Consistent marginals for the spin-1 compass–Heisenberg J₁–J₂ chain with single-ion anisotropy

Each site n ∈ ℤ has a spin Sₙ of length 1 (ħ = 1), and

H = Σₙ [Sₙ·Sₙ₊₁ + SˣₙSˣₙ₊₁ + 0.5 Sₙ·Sₙ₊₂ + SᶻₙSᶻₙ₊₂ + 0.25 (Sᶻₙ)²].

Bound the ground-state energy per site, e, by requiring a cluster's density matrix to look translation invariant.

Gaps and percentages come from the printed, rounded numbers, unless stated otherwise.

On S₁S₂S₃, sharing each term equally among its copies gives

K = (1/2) (S₁·S₂ + S₂·S₃ + Sˣ₁Sˣ₂ + Sˣ₂Sˣ₃ + S₁·S₃) + Sᶻ₁Sᶻ₃ + (1/12) [(Sᶻ₁)² + (Sᶻ₂)² + (Sᶻ₃)²],

whose translates add up to H. The sectors of K begin at −23/12 for even parity of the number of steps down from all spins up and −2.206 for odd. The lowest is a root of 108λ³ + 216λ² − 54λ − 11. So e ≥ −2.206 (bounds are verified and rounded outwards). Averaged over translations, the true state has the same reduced density matrix (marginal) on S₁S₂ and S₂S₃, and minimizing ⟨K⟩ under that condition raises the bound to −2. To see what matters, each row below requires one more operator to have the same mean on all its copies in the cluster. Each was picked for its gain and simplicity, from up to 13 tried at that step.

operator | copies' means in the previous optimal density matrix | e ≥ | part of the full gain so far
(Sᶻₙ)² | 0.81, 0.38, 0.81 | −2.024 | 88%
(Sˣₙ)² | 0.62, 0.76, 0.62 | −2 | 100%

The multipliers of these conditions add terms that cancel between translates. Rounded, they give the certificate

K′ = 0.5 S₁·S₂ + 0.5 S₂·S₃ + 0.5 Sˣ₁Sˣ₂ + 0.5 Sˣ₂Sˣ₃ + 0.5 S₁·S₃ + Sᶻ₁Sᶻ₃ + (5/12) (Sᶻ₁)² − (7/12) (Sᶻ₂)² + (5/12) (Sᶻ₃)² − (1/6) (Sˣ₁)² + (1/3) (Sˣ₂)² − (1/6) (Sˣ₃)².

The sectors of K′ begin at −1.923 for even parity and −2 for odd. So e ≥ −2.

On S₁…S₄, equal shares give −2.090, and equal marginals on S₁S₂S₃ and S₂S₃S₄ give −1.677.

operator | copies' means in the previous optimal density matrix | e ≥ | part of the full gain so far | lost if only this row is dropped (from unrounded values)
Sₙ·Sₙ₊₁ | −1.64, 0.86, −1.64 | −1.756 | 81% | 79%
(Sᶻₙ)²(Sᶻₙ₊₁)² | 0.45, 0.17, 0.45 | −1.709 | 92% | 1%
(Sᶻₙ)² | 0.606, 0.659, 0.659, 0.606 | −1.701 | 94% | 0.2%
(Sˣₙ)²(Sˣₙ₊₁)² | 0.625, 0.569, 0.625 | −1.700 | 94% | 2%
(Sˣₙ)² | 0.795, 0.834, 0.834, 0.795 | −1.694 | 96% | 1%

Rounded, the multipliers of these conditions give

K″ = 0.25 S₁·S₂ + 0.5 S₂·S₃ + 0.25 S₃·S₄ + 0.35 Sˣ₁Sˣ₂ + 0.3 Sˣ₂Sˣ₃ + 0.35 Sˣ₃Sˣ₄ + 0.25 S₁·S₃ + 0.25 S₂·S₄ + 0.5 Sᶻ₁Sᶻ₃ + 0.5 Sᶻ₂Sᶻ₄ + 0.125 (Sᶻ₂)² + 0.125 (Sᶻ₃)² + 0.15 (Sᶻ₁)²(Sᶻ₂)² − 0.3 (Sᶻ₂)²(Sᶻ₃)² + 0.15 (Sᶻ₃)²(Sᶻ₄)² + 0.15 (Sˣ₁)²(Sˣ₂)² − 0.3 (Sˣ₂)²(Sˣ₃)² + 0.15 (Sˣ₃)²(Sˣ₄)² − 0.15 (Sˣ₁)² + 0.15 (Sˣ₂)² + 0.15 (Sˣ₃)² − 0.15 (Sˣ₄)².

The sectors of K″ begin at −1.70702 for even parity and −1.698 for odd. So e ≥ −1.708. The last row's −1.694 uses the multipliers before rounding, and the full −1.677 uses all the conditions, in separate certificates.

Matrix-product states of bond dimension χ give e ≤ −1.565 (χ = 2), −1.603 (χ = 4) and −1.609 (χ = 8 to 32). The best product state found has −1.378, so the correlation energy is about 0.231. The table's three lower bounds impose no condition, equal means for the terms of H, and equal marginals. The gap from the third to −1.609 is given relative to the correlation energy.

cluster | states | no condition | terms of H | marginals | gap | time
S₁S₂S₃ | 27 | −2.206 | −2.024 | −2 | 169% | 0.3 s
S₁…S₄ | 81 | −2.090 | −1.720 | −1.677 | 29% | 0.05 s
S₁…S₅ | 243 | −1.787 | −1.668 | −1.667 | 25% | 2 s

Hence −1.667 ≤ e ≤ −1.609. The lower bound comes from the marginals on S₁…S₅, by a separate certificate that is not printed. On S₁…S₅, operators outside H close 2% of the gap left at −1.668.

uncertified mean | optimum on 3 spins | on 5 | trial state
Sₙ·Sₙ₊₁ | −1.000 | −1.199 | −1.222
SˣₙSˣₙ₊₁ | −0.333 | −0.737 | −0.817
Sₙ·Sₙ₊₂ | −1.000 | 0.589 | 0.771
SᶻₙSᶻₙ₊₂ | −0.333 | −0.160 | −0.089
(Sᶻₙ)² | 0.667 | 0.541 | 0.534
(Sˣₙ)² | 0.667 | 0.859 | 0.897

The optimum has entropy under 0.01 bits on S₁S₂S₃ but 1.58 on S₁S₂, a drop that no translation-invariant state can have. On S₁…S₅ the drop is 1.4 bits.

With coefficient g on O = (Sᶻₙ)², equal marginals within S₁…S₄ and freshly optimized trial states with χ ≤ 16 give:

g | e ≥ | e ≤ | product state | gap | ⟨O⟩ at the optimum | in the trial state
0.125 | −1.752 | −1.677 | −1.438 | 31% | 0.646 | 0.546
0.25 | −1.677 | −1.609 | −1.378 | 29% | 0.570 | 0.534
0.375 | −1.607 | −1.543 | −1.318 | 28% | 0.553 | 0.522
0.5 | −1.539 | −1.479 | −1.260 | 27% | 0.541 | 0.510
0.75 | −1.406 | −1.354 | −1.148 | 25% | 0.518 | 0.485